Two-dimensional H⁻ in a trap: a moment bootstrap for the energy, and which identities to add

Electrons 1 and 2 move in the xy plane around a fixed nucleus of charge 1. Their distances from it are a and b, and from each other u, and ∇ acts on the coordinates of both. A harmonic trap of frequency 0.4 pulls both towards the nucleus. E is the ground-state energy. In atomic units
  H = −∇²/2 + V, with V = −1/a − 1/b + 1/u + 2a²/25 + 2b²/25.
A large variational calculation gives E ≈ −2.08948 (computed). The task is to prove a lower bound without a basis set.

Use Hylleraas's coordinates s = a + b, t = a − b and u. Let p = ab, and let c = (a² + b² − u²)/(2ab) be the cosine of the angle at the nucleus. So V = 1/u − s/p + s²/25 + t²/25, and the configurations are |t| ≤ u ≤ s. The lowest state is unique and has no nodes, so it is a function of s, t and u that is even in t. With Δ = ∇²,
  |∇s|² = 2, |∇t|² = 2, |∇u|² = 2, ∇s·∇t = 0, ∇s·∇u = s(1 − c)/u, ∇t·∇u = t(1 + c)/u, Δs = s/p, Δt = −t/p, Δu = 2/u.

Let ψ be the lowest state, ⟨X⟩ the mean of X with weight |ψ|², and g = ∇ ln ψ. For any function f, ⟨f(H − E)⟩ = 0, which after integrating by parts reads
  ⟨f|g|²/2 + f(V − E) − Δf/4⟩ = 0.
For any vector field Y, integrating by parts gives
  ⟨Y·g + div Y/2⟩ = 0,
where div(h∇v) = ∇h·∇v + hΔv. Here Y and ∇f must stay bounded near the charges, have no jumps, and grow at most like a power, so that no boundary term is left. The bootstrap keeps a few of these identities, forgets that they come from a wave function, and allows any probability distribution of the configuration and of g that satisfies them. The bound is the lowest energy of any allowed distribution. An identity that this distribution already satisfies can't improve it alone. One that it violates may not either, if other distributions tie with it. To prove a bound, add the identities with multipliers, so that f and Y become sums, and κ multiplies the virial theorem, ⟨|g|²/2 − V′/2⟩ = 0, where V′ is the derivative of V with respect to a dilation, which multiplies each term by its degree in length. Completing the square in g gives
  ⟨f(V − E) − κV′/2 − Δf/4 + div Y/2 − |Y|²/(2(f + κ))⟩ ≤ 0, provided that f ≥ 0 and f + κ ≥ 0.
So if the function in these brackets is nowhere negative with E₀ in place of E, then (E − E₀)⟨f⟩ ≥ 0, and E ≥ E₀. “Proved” means that this was verified rigorously for all configurations by Bernstein subdivision. Proved bounds are rounded down, and the gaps and their percentages come from the bounds and E as printed. Limits are for ε → 0⁺, and a vanishing probability can still add to a mean that is large there. The distributions are rounded, so they meet even the kept identities only to within about 3% of their terms.

Each round scans a list of 25 simple identities for single additions, taking each f with its matching Y. It also looks for groups, by adding all the identities up to some degree and, if they gain, dropping the least useful in turn. It sets aside additions that gain too little, are numerically doubtful, or would bring more than 8 new identities or 20 in all. Of the rest it keeps the one with the largest estimate of ln(old gap/new gap)/(n + 1), even if another has a better bound. Here n is the number of identities added, and the gap is to the computed E. Any other additions shown are picked afterwards, and only if their bounds are worse and don't nearly tie. The tests on the distributions also come afterwards, and play no part in the choice.

Start with (1) and (2):
  (1) f = 1: ⟨|g|²⟩/2 + ⟨1/u⟩ − ⟨s/p⟩ + ⟨s²⟩/25 + ⟨t²⟩/25 − E = 0.
  (2) Y = ∇s: ⟨∇s·g⟩ + ⟨s/p⟩/2 = 0.
With f = 1 and Y = 2∇s, E ≥ −3.36 is proved, which leaves a gap of 1.3 to the computed E.
The allowed distribution with the lowest energy is about this one (computed), which no wave function has:
  probability 1 at s = 2.3, t = 0, u = 2.3 (in line on opposite sides of the nucleus), with g = −2∇s
  probability 3.1ε at s = 1 + ε, t = 1, u = 1 (electron 2 at the nucleus, in line on the same side of the nucleus), with g = −2∇s

Round 1. Some of the candidate identities, tested on this distribution with E = −3.36:
  (3) The virial theorem, from ⟨[H, G]⟩ = 0 for the generator G of dilations: ⟨|g|²⟩/2 + ⟨1/u⟩/2 − ⟨s/p⟩/2 − ⟨s²⟩/25 − ⟨t²⟩/25 = 0.
    Here the left side is 4.00 + 0.22 − 3.97 − 0.21 + 0 ≈ 0.04.
  (4) Y = ∇u: ⟨∇u·g⟩ + ⟨1/u⟩ = 0.
    Here the left side is −4.00 + 0.43 ≈ −3.57.
  (5) f = u: ⟨u|g|²⟩/2 − ⟨1/u⟩/2 + 1 − ⟨su/p⟩ + ⟨s²u⟩/25 + ⟨t²u⟩/25 − E⟨u⟩ = 0.
    Here the left side is 9.2 − 0.2 + 1.0 − 10.2 + 0.5 + 0 + 7.7 ≈ 8.0.
  (6) Y = t∇t: ⟨t∇t·g⟩ + 1 − ⟨t²/p⟩/2 = 0.
    Here the left side is 0 + 1.00 − 3.10 ≈ −2.10.
  (7) Y = u∇u: ⟨u∇u·g⟩ + 2 = 0.
    Here the left side is −9.20 + 2.00 ≈ −7.20.
  (8) Y = u∇s: ⟨u∇s·g⟩ + ⟨s(1 − c)/u⟩/2 + ⟨su/p⟩/2 = 0.
    Here the left side is −9.20 + 1.00 + 5.10 ≈ −3.10.
Adding identities to those kept so far would give (computed):
  (3): no gain (meaning under about 1% of what is left to gain)
  (7): E ≥ −3.20
  (8): no gain
  (4), (5), (6) and (7): E ≥ −2.50
  (4): E ≥ −3.18
Keep (4), (5), (6) and (7). Leaving one of them out would give, for example (computed):
  (4), (5) and (6) alone: E ≥ −2.65
  (4), (5) and (7) alone: E ≥ −3.16
With f = 1 + 0.23u and Y = 2∇s − 0.5t∇t + (0.3u − 0.39)∇u, E ≥ −2.51 is proved, which leaves a gap of 0.42.
The allowed distribution with the lowest energy is about this one (computed), which no wave function has:
  probability 0.5 at s = 1.46, t = 0.94, u = 1.46 (in line on opposite sides of the nucleus), with g = −1.5∇s + 0.35∇t − 0.036∇u
  probability 0.5 at s = 0.92, t = 0.63, u = 0.63 (in line on the same side of the nucleus), with g = −1.75∇s + 0.28∇t + 0.18∇u
  probability 0.082ε² at s = ε + ε², t = ε, u = ε (both at the nucleus, in line on the same side of the nucleus), with g = −2∇s + 0.39∇u

Round 2. Some of the candidate identities, tested on this distribution with E = −2.51:
  (8) as above.
    Here the left side is −3.35 + 0.50 + 3.00 ≈ 0.15.
  (3) as above.
    Here the left side is 2.88 + 0.57 − 3.30 − 0.06 − 0.03 ≈ 0.06.
  (9) f = s: ⟨s|g|²⟩/2 + ⟨s/u⟩ − ⟨s/p⟩/4 − ⟨s²/p⟩ + ⟨s³⟩/25 + ⟨st²⟩/25 − E⟨s⟩ = 0.
    Here the left side is 3.32 + 1.23 − 1.65 − 7.18 + 0.08 + 0.03 + 2.99 ≈ −1.18.
  (10) Y = s∇s: ⟨s∇s·g⟩ + 1 + ⟨s²/p⟩/2 = 0.
    Here the left side is −3.85 + 1.00 + 3.59 ≈ 0.74.
  (11) Y = t²∇u: ⟨t²∇u·g⟩ + ⟨t²(2 + c)/u⟩ = 0.
    Here the left side is −1.17 + 1.25 ≈ 0.08.
Adding identities to those kept so far would give (computed):
  (8): E ≥ −2.43
  (3): no gain
  (3), (9) and (10): E ≥ −2.34
  (11): no gain
Keep (3), (9) and (10). Leaving one of them out would give, for example (computed):
  (3) and (9) alone: no gain
  (9) and (10) alone: E ≥ −2.40
With f = 1 + 2.4s + 1.22u, Y = (4.71 + 5s)∇s − 2.4t∇t + (0.64u − 1.14)∇u and κ = 1.5, E ≥ −2.36 is proved, which leaves a gap of 0.27.
The allowed distribution with the lowest energy is about this one (computed), which no wave function has:
  probability 0.53 at s = 1.41, t = 0.97, u = 1.41 (in line on opposite sides of the nucleus), with g = −1.55∇s + 0.31∇t + 0.031∇u
  probability 0.32 at s = 1.85, t = 0.91, u = 0.91 (in line on the same side of the nucleus), with g = −1.73∇s + 0.27∇t + 0.069∇u
  probability 0.15 at s = 0.53, t = 0.4, u = 0.4 (in line on the same side of the nucleus), with g = −1.73∇s + 0.23∇t + 0.21∇u
  probability 0.16ε² at s = ε + ε², t = 0, u = ε² (both at the nucleus, in the same direction from the nucleus), with g = −1.88∇s + 0.46∇u

Round 3. Some of the candidate identities, tested on this distribution with E = −2.36:
  (12) Y = s∇u: ⟨s∇u·g⟩ + ⟨s(3 − c)/u⟩/2 = 0.
    Here the left side is −1.80 + 1.91 ≈ 0.11.
  (13) f = u²: ⟨u²|g|²⟩/2 − 2 + ⟨u⟩ − ⟨su²/p⟩ + ⟨s²u²⟩/25 + ⟨t²u²⟩/25 − E⟨u²⟩ = 0.
    Here the left side is 3.43 − 2.00 + 1.10 − 6.85 + 0.12 + 0.05 + 3.17 ≈ −0.98.
  (14) Y = u²∇s: ⟨u²∇s·g⟩ + ⟨s(1 − c)⟩ + ⟨su²/p⟩/2 = 0.
    Here the left side is −4.20 + 1.49 + 3.43 ≈ 0.72.
  (15) Y = u²∇u: ⟨u²∇u·g⟩ + 3⟨u⟩ = 0.
    Here the left side is −3.00 + 3.30 ≈ 0.30.
  (16) Y = tu∇t: ⟨tu∇t·g⟩ + ⟨t²(1 + c)/u⟩/2 + ⟨u⟩ − ⟨t²u/p⟩/2 = 0.
    Here the left side is 0.65 + 0.35 + 1.10 − 1.69 ≈ 0.41.
  (17) f = su: ⟨su|g|²⟩/2 + ⟨s(c − 2)/u⟩/2 + ⟨s⟩ − ⟨su/p⟩/4 − ⟨s²u/p⟩ + ⟨s³u⟩/25 + ⟨st²u⟩/25 − E⟨su⟩ = 0.
    Here the left side is 4.31 − 1.22 + 1.42 − 1.48 − 7.77 + 0.16 + 0.06 + 3.83 ≈ −0.69.
  (18) Y = st∇t: ⟨st∇t·g⟩ + ⟨s⟩ − ⟨st²/p⟩/2 = 0.
    Here the left side is 0.84 + 1.42 − 1.93 ≈ 0.33.
  (19) f = s²: ⟨s²|g|²⟩/2 − 1 + ⟨s²/u⟩ − ⟨s²/p⟩/2 − ⟨s³/p⟩ + ⟨s⁴⟩/25 + ⟨s²t²⟩/25 − E⟨s²⟩ = 0.
    Here the left side is 6.07 − 1.00 + 2.06 − 3.55 − 9.54 + 0.23 + 0.08 + 5.17 ≈ −0.48.
  (20) Y = s²∇s: ⟨s²∇s·g⟩ + 2⟨s⟩ + ⟨s³/p⟩/2 = 0.
    Here the left side is −7.14 + 2.84 + 4.77 ≈ 0.47.
  (8) as above.
    Here the left side is −3.49 + 0.53 + 2.95 ≈ −0.01.
Adding identities to those kept so far would give (computed):
  (12): E ≥ −2.338
  (13) and (14): E ≥ −2.301
  (8): E ≥ −2.335
  (13), (15), (16), (17), (18), (19) and (20): E ≥ −2.191
Keep (13), (15), (16), (17), (18), (19) and (20). Leaving one of them out would give, for example (computed):
  (13), (15), (16), (17), (18) and (19) alone: E ≥ −2.300
  (13), (15), (16), (17), (18) and (20) alone: E ≥ −2.252
With f = 1 + 0.76s + 1.034u + 0.64s² + su − 1.2u², Y = (4.566 + 2.4s + 1.4s²)∇s + (−2.05t − 2st + 2.4tu)∇t + (−1.48 + 0.76u − 0.5u²)∇u and κ = 2, E ≥ −2.195 is proved, which leaves a gap of 0.11.
One more round was tried, but did not end in a better proved bound.

With 16 identities, the gap is 8.3% of the first one.